Exactly solvable pieces for the spin-2 Heisenberg model on the octahedral lattice

Spins 2 sit on the infinite octahedral lattice (corner-sharing octahedra, as the anions of a cubic perovskite). Its 3D cell has three sites (A1 to A3), and A2(−1,0,0) is A2 shifted by (−1,0,0) cells. Each cell's twelve bonds are equivalent, with J = 1: A1–A2, A1–A2(−1,0,0), A1–A2(0,0,1), A1–A2(−1,0,1), A1–A3, A1–A3(−1,0,0), A1–A3(0,1,0), A1–A3(−1,1,0), A2–A3, A2–A3(0,1,0), A2–A3(0,0,−1), A2–A3(0,1,−1).
H = Σ J Sᵢ·Sⱼ counts each bond once, with ħ = 1. Bound the ground-state energy per site, e.

Decimal bounds are rounded outwards (lower ones down, upper ones up). Gaps and percentages come from the printed numbers.

Let c be the mean of ⟨S·S⟩ over the bonds. There are 4 bonds per site, so e = 4c. An operator inequality on a small piece, averaged over its symmetry copies, constrains c in any state. Minimizing e under such constraints gives a lower bound. A piece's sites are numbered as listed, and a sum of spins shares its letter with its quantum number.

Single bonds allow −6 ≤ c ≤ 4, so e ≥ −24, with the optimum c = −6.

Stars.
(a) On the eight-arm star {A1, A2, A3, A2(−1,0,0), A2(0,0,1), A3(−1,0,0), A3(0,1,0), A2(−1,0,1), A3(−1,1,0)}, K = S₂+…+S₉ and T = S₁+K give S₁·K = (1/2)T(T+1) − (1/2)K(K+1) − 3, with minimum −34 at (K, T) = (16, 14) (next −32 at (15, 13), then −30 at (14, 12)). Its eight bonds give 8c ≥ −34, which the last optimum's −48 violates.
By (a), e = (1/2)(8c) ≥ −17, now at c = −17/4.

Simplices.
(b) On the triangle {A1, A2, A3}, T = S₁+S₂+S₃ gives S₁·S₂ + S₁·S₃ + S₂·S₃ = (1/2)T(T+1) − 9, with minimum −9 at T = 0 (next −8 at 1, then −6 at 2). Its three bonds give 3c ≥ −9, which the last optimum's −51/4 violates.
By (b), e = (4/3)(3c) ≥ −12, now at c = −3.

Complete multipartite pieces.
(c) On the complete bipartite graph of 2 + 4 sites {A1, A1(1,0,0), A2, A3, A2(0,0,1), A3(0,1,0)}, K = S₁+S₂, L = S₃+S₄+S₅+S₆ and T = K+L give K·L = (1/2)T(T+1) − (1/2)L(L+1) − (1/2)K(K+1), with minimum −36 at (K, L, T) = (4, 8, 4) (next −32 at (4, 7, 3)). Its eight bonds give 8c ≥ −36, which the last optimum's −24 satisfies.
They gain nothing, as c = −3 still satisfies the one inequality kept for these pieces.

Pieces with weighted inner bonds.
(d) On the 9-site piece {A1, A2, A2(0,0,1), A3, A3(0,1,0), A2(−1,0,0), A2(−1,0,1), A3(−1,0,0), A3(−1,1,0)}, K = S₂+S₃, L = S₄+S₅, M = K+L, N = S₆+S₇, P = S₈+S₉, Q = N+P, R = M+Q and T = S₁+R give 5S₁·R + 2N·P + 2K·L = (5/2)T(T+1) − (5/2)R(R+1) + Q(Q+1) − P(P+1) − N(N+1) + M(M+1) − L(L+1) − K(K+1) − 15, with minimum −130 at (K, L, M, N, P, Q, R, T) = (4, 4, 4, 4, 4, 4, 8, 6), (4, 4, 4, 4, 4, 5, 9, 7) and (4, 4, 5, 4, 4, 5, 10, 8) (next −128), up to swapping like groups of sites. Its 16 bonds, counted with their weights, give 56c ≥ −130, which the last optimum's −168 violates.
By (d), e = (1/14)(56c) ≥ −65/7, now at c = −65/28.

Trial states give upper bounds.
Point the spins in a plane, with A1 at 0°, A2 at 120°, A3 at 240° in every cell. Then c = 4cos 120°, so e ≤ −8.
Put A3 down and A1 and A2 up in every cell. Then 8 of 12 bonds are antiparallel, so c = −4/3 and e ≤ −16/3 < −5.3333.
On each antiparallel bond, with i up and j down, now apply exp(−2iθ SˣᵢSʸⱼ), and write s = sin θ, u = cos θ. These gates commute, and a partner of spin S shortens a site's mean spin by u^(2S). Summing 2S over a site's partners gives m = 16 (A1, A2) and 32 (A3). With g = uᵐ⁻¹, a gated bond's ⟨S·S⟩ is multiplied by gᵢgⱼ + s(gᵢ + gⱼ), and any other's by u^(2S) for each partner that its ends don't share:
  c = (4/3)u¹⁶ − (8/3)u⁴⁶ − (8/3)su¹⁵ − (8/3)su³¹
At s = 0.05, c ≈ −1.46969 and e ≤ −5.8787.

Each row keeps the pieces above it, except in the last column. Gaps run from the exact fractions above to the −8 of the coplanar state, relative to its magnitude.
pieces added | inequalities kept for these pieces (the strongest for each left side) | e ≥ | gap | e ≥ from these and single bonds
single bonds | 2 | −24.0000 | 200% | −24.0000
stars | 1 | −17.0000 | 113% | −17.0000
simplices | 1 | −12.0000 | 50% | −12.0000
complete multipartite pieces | 1 | −12.0000 | 50% | −18.0000
pieces with weighted inner bonds | 2 | −9.2858 | 16% | −9.2858
The last column also rests on:
  for complete multipartite pieces, e = (1/2)(8c) ≥ −18
Of the inequalities kept in all rows together, one isn't printed above, as no bound in the table needs it.

So −9.2858 ≤ e ≤ −8.0000.